A lower bound from overlapping impurity models for a C₁₈H₁₂ dication with two pentagons and two heptagons in the Hubbard model

The neutral parent is C₁₈H₁₂, with the SMILES C1=CC2=CC=C3C=C4C=CC=C4C=CC3=CC2=C1. Its 18 carbons, numbered in that order, have one π orbital each, and the 21 bonds are 1–2–…–18, 1–18, 3–17, 6–15 and 8–12. The Hamiltonian is H = −t Σ hᵢⱼ + U Σ nᵢ↑nᵢ↓, where hᵢⱼ = Σσ (c†ᵢσ cⱼσ + h.c.) hops along a bond. Here t = 1 and U = 3, so energies are in units of t.

We bound E₀, the lowest energy of this finite lattice model with 16 π electrons, by writing H as small impurity models plus free electrons.

Bounds are rounded outwards (lower ones down, upper ones up). Gaps and their percentages come from the printed numbers.

The Hückel levels are −2.433, −2.246, −1.870, −1.561, −1.230, −1.086, −0.831, −0.618, −0.346, 0.109, 0.536, 0.777, 1.105, 1.618, 1.693, 2.037, 2.137 and 2.212, so 16 free electrons close a shell below a gap of 0.272. The best determinant found, which breaks spin symmetry with |n↑ − n↓| up to 0.56, gives −13.506 and a matrix-product state of bond dimension 320 gives E₀ ≤ −15.562. The difference, 2.056, serves as the correlation energy.

Let P be the spin-summed density matrix of free electrons at a temperature τ. For τ = 0.7, the best of seven tried for single atoms, the chemical potential is −0.33 and the occupations, each rounded from its full value, are 1.91, 1.88, 1.80, 1.70, 1.57, 1.49, 1.34, 1.20, 1.01, 0.69, 0.45, 0.34, 0.23, 0.12, 0.10, 0.07, 0.06 and 0.05. In P, atom i is tied to just one other orbital, its bath fᵢ ∝ Σ Pᵢⱼcⱼ over j ≠ i. Since 3n↑n↓ = 1.5(n − 1)² + 1.5(n − 1), we take from H, for each atom, the two-orbital piece 1.5(nᵢ − 1)² − vΣσ(c†ᵢσfᵢσ + h.c.) + a(nᵢ − 1) + b(Σσ f†ᵢσfᵢσ − 1), with fᵢ normalized. What remains has no interaction, and the lowest energies of all the parts add up to a lower bound, although the fᵢ overlap. A piece's lowest energy is taken over all electron numbers. Below, fᵢ is row i of 100P, rounded and without its smallest entries, for the first of the equivalent atoms; v, a and b are tuned; and the slack is the piece's mean in the symmetry-averaged trial state less its bound.

atoms | fᵢ ∝ | v | a | b | energy ≥ | slack
1, 10 | 48c₂ + 48c₁₈ − 6c₁₆ − 5c₄ | 0.58 | 0.79 | 0.37 | −0.6506 | 0.102
2, 11 | 48c₁ + 44c₃ − 5c₁₆ + 4c₄ − 4c₅ − 2c₁₇ | 0.53 | 0.85 | 0.35 | −0.5787 | 0.130
3, 12 | 45c₄ + 44c₂ + 40c₁₇ − 5c₆ + 4c₅ − 4c₁₅ + 4c₁₆ − 2c₁₈ | 0.61 | 0.8 | 0.43 | −0.6972 | 0.124
4, 13 | 50c₅ + 45c₃ − 5c₁ − 5c₇ − 5c₁₅ − 5c₁₆ − 5c₁₈ + 4c₂ + 4c₆ + 4c₁₇ | 0.55 | 0.8 | 0.23 | −0.6165 | 0.092
5, 14 | 50c₄ + 45c₆ − 5c₁₆ − 5c₁₇ − 4c₂ + 4c₃ + 4c₇ − 4c₈ − 4c₁₄ + 3c₁₅ | 0.47 | 0.87 | 0.28 | −0.4876 | 0.112
6, 15 | 45c₅ + 45c₇ + 41c₁₅ − 5c₃ − 5c₁₃ + 4c₄ + 4c₈ − 4c₉ − 4c₁₂ − 4c₁₇ + 3c₁₄ + 3c₁₆ | 0.63 | 0.79 | 0.3 | −0.7433 | 0.115
7, 16 | 46c₈ + 45c₆ − 6c₁₀ − 5c₄ − 5c₁₁ − 5c₁₃ − 5c₁₄ + 4c₅ + 4c₉ + 4c₁₂ − 4c₁₆ + 3c₁₅ | 0.51 | 0.8 | 0.18 | −0.5565 | 0.103
8, 17 | 46c₇ + 44c₉ + 40c₁₂ − 5c₁₄ − 4c₅ + 4c₆ + 4c₁₃ − 4c₁₅ − 2c₁₁ | 0.63 | 0.77 | 0.41 | −0.7308 | 0.119
9, 18 | 48c₁₀ + 44c₈ − 5c₁₃ − 4c₆ + 4c₇ − 2c₁₂ | 0.52 | 0.88 | 0.34 | −0.5677 | 0.135

The 18 pieces add up to at least −11.2578. H's one-body matrix less theirs has eigenvalues e = −2.277, −2.159, −1.760, −1.495, −1.248, −1.162, −1.056, −1.055 (twice), −1.052, −1.051, −1.002, −0.991, −0.940, −0.876, −0.589, −0.427 and −0.286, and the remainder is Σ e(n − 1) over those orbitals, plus (U/2)(16 − 18) = −3. With 16 electrons Σ e(n − 1) is at least −3.943, so E₀ ≥ −3 − 3.943 − 11.2578 = −18.2008. The 18 pieces' slacks add up to 2.064, which is 78% of the 2.6388 between this and the upper bound. The pieces take so much hopping that the gap at the Fermi level shrinks from 0.272 to almost nothing in the remainder.

With P unrounded, τ sets how far the baths reach. A piece can also be a bond with its baths (orthogonalized to it and each other), any one-body terms and tuned shares of U. Each bound is found and verified in about 0.2 s for atoms and 1.0 s for bonds, and gaps are shares of the correlation energy.

τ | neighbours' share of Σ Pᵢⱼ², i ≠ j | E₀ ≥ from 18 atoms | gap | E₀ ≥ from 21 bonds | gap
0.1 | 83% | −19.911 | 212% | −17.934 | 115%
0.2 | 87% | −19.255 | 180% | −17.676 | 103%
0.3 | 91% | −18.742 | 155% | −17.403 | 90%
0.5 | 95% | −18.280 | 132% | −17.006 | 70%
0.7 | 98% | −18.162 | 126% | −16.860 | 63%
1 | 99% | −18.213 | 129% | −16.866 | 63%
2 | 99.9% | −18.463 | 141% | −17.075 | 74%

Without baths, the bounds and gaps are −23.753 (398%) for atoms, −21.412 (285%) for bonds, −18.988 (167%) for triples and −17.678 (103%) for connected sets of four. At best, −16.860 ≤ E₀ ≤ −15.562. At other U, the best of those temperatures give:

U | best determinant | E₀ ≤ | τ | E₀ ≥ from atoms | gap | τ | E₀ ≥ from bonds | gap
0.5 | −21.961 | −22.032 | 0.2 | −22.376 | 485% | 0.1 | −22.182 | 211%
1 | −20.173 | −20.459 | 0.3 | −21.273 | 285% | 0.3 | −20.872 | 144%
2 | −16.699 | −17.743 | 0.5 | −19.509 | 169% | 0.5 | −18.629 | 85%
4 | −11.204 | −13.848 | 1 | −17.130 | 124% | 1 | −15.436 | 60%
8 | −7.193 | −9.983 | 2 | −14.894 | 176% | 1 | −12.449 | 88%